The critical coupling of a well with an algebraic tail in three dimensions

(a) A particle in three dimensions has H = p² − λv, with ħ = 1, v = y²(1 + y²) and y = 1/(1 + r²). Enclose the coupling λ₁ above which it has a negative level with angular momentum ℓ = 1.
(b) As in (a), with v = y²(1 + 3y²).

Bounds are rounded outwards (lower ones down, upper ones up). Gaps and percentages come from the rounded numbers as printed.

(a) Writing ψ = rYf(r), with Y a spherical harmonic, makes f a radial function in 5 dimensions, with ∇²f = f″ + 4f′/r and weight r⁴. Below, f, g, h and both sides of the rule for −∇² carry an unwritten factor y^(3/2), which gives the zero-energy decay. Let G invert f ↦ −∇²f; here −∇² takes yⁿ to (4n + 6)[(n + 5/2)yⁿ⁺² − nyⁿ⁺¹]. Then 1/λ₁ is the top eigenvalue of the positive Birman–Schwinger operator K = Gv. The trace of K is ∫rv dr/3 = 2/9, so λ₁ ≥ 9/2 = 4.5.

For f > 0 and g = Kf, −∇²g = vf, so Barta's inequality and the Rayleigh quotient of g give inf f/g ≤ λ₁ ≤ ∫vfg/∫vg². Integrals use ∫yⁿ⁺¹/∫yⁿ = (2n + 1)/(2(n + 3)) with that factor squared and the weight, in units of ∫y².

With f = 1, vf = y² + y⁴ and g = (1/945)h, where h = 71 + 12y + 15y².
  (71 + 12y + 15y²)(f/g − 48/5) = 1317/5 − 576y/5 − 144y² = (1 − y)(1296/5 + 144y) + 21/5 ≥ 0
  ∫vfh = 71 + 6 + 301/12 + 9/4 + 495/256 = 81613/768
  ∫vh² = 5041 + 852 + 51205/24 + 387 + 82467/256 + 2145/64 + 32175/2048 = 53974453/6144
So λ₁ ≥ 48/5 = 9.6 and λ₁ ≤ 945·(81613/768)/(53974453/6144) < 11.432.

So 9.600 ≤ λ₁ ≤ 11.432, a gap of 16% of λ₁ itself. Numerically (uncertified) λ₁ ≈ 11.3888. On the same scale the lower bounds 4.500 and 9.600 miss it by 60% and 16%, and the upper by 0.38%.

(b) The trace of K is ∫rv dr/3 = 1/3, so λ₁ ≥ 3.

With f = 1, vf = y² + 3y⁴ and g = (1/315)h, where h = 29 + 12y + 15y².
  (29 + 12y + 15y²)(f/g − 45/8) = 1215/8 − 135y/2 − 675y²/8 = (1 − y)(1215/8 + 675y/8) ≥ 0
  ∫vfh = 29 + 6 + 119/4 + 27/4 + 1485/256 = 19789/256
  ∫vh² = 841 + 348 + 8253/8 + 459 + 107811/256 + 6435/64 + 96525/2048 = 6652805/2048
So λ₁ ≥ 45/8 > 5.62 and λ₁ ≤ 315·(19789/256)/(6652805/2048) < 7.50.

So 5.62 ≤ λ₁ ≤ 7.50, a gap of 25% of λ₁ itself. Numerically (uncertified) λ₁ ≈ 7.396. On the same scale the lower bounds 3.00 and 5.62 miss it by 59% and 24%, and the upper by 1.4%.